Random pinning in a harmonic square-kagome lattice: the zero-point energy

Atoms of mass 1 on the infinite square-kagome lattice (a square array of squares of A sites, whose facing sides form triangles with a shared tip B) have one displacement x each. An A site (2/3 of all) has 2 square bonds and 2 tip bonds, and a B site has 4 tip bonds. A bond costs ½K(x_i − x_j)², with K = 1 (square) and 1 (tip), and each B site has a tether 2x². Independently, with probability 2/3, each tether has its stiffness multiplied by 16.
Bound the quantum ground-state energy per atom, e, with ħ = 1.

Bounds and ranges, including those in percent, are rounded outwards (lower ends down, upper ends up). Gaps and other percentages come from the printed bounds.

Let ξ = 1 or 16 be the factor on a tether's stiffness, so that ξ_k = ⟨ξᵏ⟩ = 11, 171, 2731, 43691. With D the force-constant matrix in mass-weighted coordinates, e = ½ tr √D per atom. This is 1.109158 to 1.109159 if every ξ = 1, and 2.027189 to 2.027190 if every ξ = 16. It is jointly concave in the ξ's and, as a trace norm, jointly convex in their square roots. By Jensen's inequality, the uniform crystal with ξ = 11 gives e ≤ 1.807, and that with ξ = 9 = ⟨√ξ⟩² gives e ≥ 1.705. Raising one ξ lowers D^(−1/2), and with it the slope of e in any other, so e is also concave in the probability. Two pure domains thus give e ≥ 1/3 × 1.109158 + 2/3 × 2.027189 ≥ 1.721.

At most μ₀ = 1 mode per atom can have ω > 0. The moments μ_k = tr Dᵏ per atom are sums over closed walks on the atoms. Staying has the weight 4/m on A and (4 + 4ξ)/m on B, and stepping along a bond −K/m. Using one tether j times brings a factor ξ_j:
μ₁ = 4 + (4/3)ξ₁ = 56/3
μ₂ = 20 + (32/3)ξ₁ + (16/3)ξ₂ = 3148/3
μ₃ = 108 + 80ξ₁ + 64ξ₂ + (64/3)ξ₃ = 210580/3
μ₄ = 1816/3 + 576ξ₁ + (1792/3)ξ₂ + (1024/3)ξ₃ + (256/3)ξ₄ = 14308696/3

Now 2e sums ω over the modes, and μ_k sums ω²ᵏ. By Hölder's inequality, e ≤ ½√(μ₀μ₁) ≤ 2.1603 and e ≥ ½√(μ₁³/μ₂) ≥ 1.2448. Polynomials that are nonnegative for ω ≥ 0 and have no odd power beyond ω, summed over the modes, do better:
(ω − 2)²(ω − 8)²(ω² + 20ω + 116) = ω⁶ − 152ω⁴ + 9168ω² − 32000ω + 29696 ≥ 0, so 64000e ≤ 29696μ₀ + 9168μ₁ − 152μ₂ + μ₃, or e ≤ 1.7427.
ω(ω − 3)²(ω − 8)²(145ω³ + 3190ω² + 23929ω + 63888) = 145ω⁸ − 21746ω⁶ + 1037665ω⁴ − 19949760ω² + 36799488ω ≥ 0, so 73598976e ≥ 19949760μ₁ − 1037665μ₂ + 21746μ₃ − 145μ₄, or e ≥ 1.6083.

Such polynomials with n double roots need the moments up to μ_2n, and the best roots are Gauss nodes. The moments are exact, from an expansion in the fluctuations of ξ with the listed number of terms.
n | μ_2n/μ_(2n−1) | terms | e ≥ | e ≤ | gap/upper bound | seconds from n − 1 to n
2 | 67.9 | 32 | 1.672 | 1.740 | 3.9% | 0.003
3 | 68.1 | 74 | 1.7123 | 1.7232 | 0.63% | 0.003
4 | 68.1 | 171 | 1.7141 | 1.7218 | 0.45% | 0.005
5 | 68.1 | 357 | 1.71988 | 1.72144 | 0.091% | 0.004
6 | 68.1 | 731 | 1.721196 | 1.721303 | 0.0062% | 0.006
8 | 68.1 | 2921 | 1.721258 | 1.721295 | 0.0021% | 0.02
9 | 68.1 | 5733 | 1.721289 | 1.721293 | 0.00023% | 0.03
In all, 1.721289 ≤ e ≤ 1.721293.

The random mixture lies 0.006% to 0.007% above two pure domains. At other probabilities, with n = 15:
probability | μ₁ | μ₂ | e ≥ | e ≤ | excess over domains
0.1 | 22/3 | 188 | 1.201009 | 1.201010 | 0.003% to 0.005%
0.25 | 31/3 | 416 | 1.338764 | 1.338765 | 0.007% to 0.008%
0.5 | 46/3 | 796 | 1.568302 | 1.568303 | 0.008% to 0.009%
0.75 | 61/3 | 1176 | 1.797776 | 1.797777 | 0.005% to 0.006%
0.9 | 70/3 | 1404 | 1.935431 | 1.935432 | 0.002% to 0.003%